Two-orbital bosons with pair exchange on the diamond lattice at filling 1

Each site of the infinite diamond lattice holds any number of bosons a and b, with n = n_a + n_b. A site has 4 neighbours.
H = −Σ_⟨ij⟩ K_ij + Σ u_i, with K_ij = a_i†a_j + b_i†b_j + h.c. and u = 9n(n − 1) − 3(a†² + b†²)(a² + b²).
Bound e, the lowest energy per site at mean density ⟨n⟩ = 1.

Bounds and percentage ranges are rounded outwards (lower ends down, upper ends up). Gaps and other percentages come from the printed numbers.

Anderson's bound writes H as a sum of overlapping cluster Hamiltonians h, each at least its lowest level. Single bonds need no chemical potential here. Each h conserves N = Σ n, so small N can be diagonalized (levels at or near the minimum are rounded down, to certified floors). For the tail of large N, h is bounded by a sum of one-site floors, since ±K_ij ≤ n_i + n_j, and (a†² + b†²)(a² + b²) ≤ n² gives u ≥ −9n + 6n².
A bond has h = −K₁₂ + ¼(u₁ + u₂). On |b, b⟩, |a, b⟩, |a, a⟩, |b², 0⟩, |ab, 0⟩, |a², 0⟩ (symmetrized) it is [0, 0, 0, −2, 0, 0; 0, 0, 0, 0, −2, 0; 0, 0, 0, 0, 0, −2; −2, 0, 0, 3, 0, −3/2; 0, −2, 0, 0, 9/2, 0; 0, 0, −2, −3/2, 0, 3]. For N = 0…3 the lowest levels are 0, −1, −1.3861, −0.301. For whole n the floor is 1.5n² − 3.25n ≥ 2n − 4.5 on each end, so h ≥ 2N − 9, which is at least −1 from N = 4 on. So e ≥ 2 × (−1.3861) ≥ −2.773.

For the star of bonds around a site, let h be 0.58u − 1.08n at the centre, plus the mean of 0.42u − 0.33n − 2K over its 4 neighbours. For N = 0…8 the lowest levels are 0, −1.699, −2.498, −2.875, −3.134, −3.1386, −2.967, −2.528, −1.962, and none is below −0.991 from there to N = 11. For whole n the floor is 3.48n² − 8.3n ≥ 2n − 6.82 on the centre and 0.63n² − 1.5275n ≥ 2n − 4.9125 on each of 4 tips, so h ≥ 2N − 26.47, which is at least −2.47 from N = 12 on. The stars add up to H with u replaced by u − 1.41n, so e ≥ 1.41 − 3.1386 ≥ −1.729.

Trial states bound e from above. The best Gutzwiller product of one-site states that was found has probabilities P(0), P(1), … ≈ 0.182, 0.642, 0.170, 0.006, <0.001, … with a condensate amplitude of 0.82. From its unrounded amplitudes, on-site energy 1.446 and hopping −2.677 give e ≤ −1.231. Products of clusters of 2 sites, holding 1/4 of the bonds, give −1.268. Those of 3 sites, holding 1/3 of the bonds, give −1.281.

In the table, a cluster's bonds first have equal weights within a class, each with its share of its ends. Then each u, n and bond gets its own weight. The chemical potential is optimized for every entry. Sectors up to the listed N are certified one by one, on symmetric states, which hold the lowest level by Perron–Frobenius. Gaps from the reweighted bounds to −1.281 are relative to T = 2.70, the size of the hopping energy in the cluster product.
clusters | sites | N ≤ | states in the largest sector | e ≥ (equal) | e ≥ (reweighted) | gap | seconds
bonds | 2 | 18 | 670 | −2.773 | −2.773 | 55% | 0.2
pairs of adjacent bonds | 3 | 7 | 416 | −2.097 | −2.078 | 30% | 0.2
stars | 5 | 12 | 17426 | −1.738 | −1.729 | 17% | 2
hexagons | 6 | 12 | 114533 | −1.820 | −1.820 | 20% | 8

Once averaged over the lattice's symmetries, a state has the same ⟨n⟩, ⟨u⟩ and ⟨K⟩ throughout each class, and reweighting exploits that. The optimum of the equally weighted stars has these uncertified averages:
part | averages | its best share of the class's u or K
α: 1 site of degree 4 | ⟨n⟩ = 1.00, ⟨u⟩ = 1.39 | 0.58
β: 4 sites of degree 1 | ⟨n⟩ = 1.00, ⟨u⟩ = 1.16 | 0.42
4 bonds α–β | ⟨K⟩ = 1.51 | 1.00
After reweighting, ⟨u⟩ = 1.29 on sites and ⟨K⟩ = 1.51 on bonds. Leaving the weights of n or of u unoptimized gives −1.730 or −1.738. With all weights free, also making equivalent sites agree on every P(n) up to n = 4 gives −1.725. At the reweighted optimum (−1.729) the 5-site cluster has N = 5, and P(n) ≈ 0.174, 0.656, 0.166, 0.004, <0.001, … on a site of degree 4, against 0.180, 0.645, 0.170, 0.005, <0.001, … in the cluster product. Thus −1.725 ≤ e ≤ −1.281, and the Gutzwiller bound is too high by 1.8% to 19% of T.

With the hopping scaled by s, using reweighted pairs of adjacent bonds:
s | e ≥ | Gutzwiller e ≤
1/4 | −0.161 | 0.000
1/2 | −0.633 | −0.132
3/4 | −1.304 | −0.609
5/4 | −2.910 | −1.936
3/2 | −3.779 | −2.696
2 | −5.586 | −4.329
As e is concave in s, the true hopping energy at s = 1 is at least (−5.586 + 1.281)/1 = −4.305 and at most (−1.281 + 0.161)/0.75 < −1.493.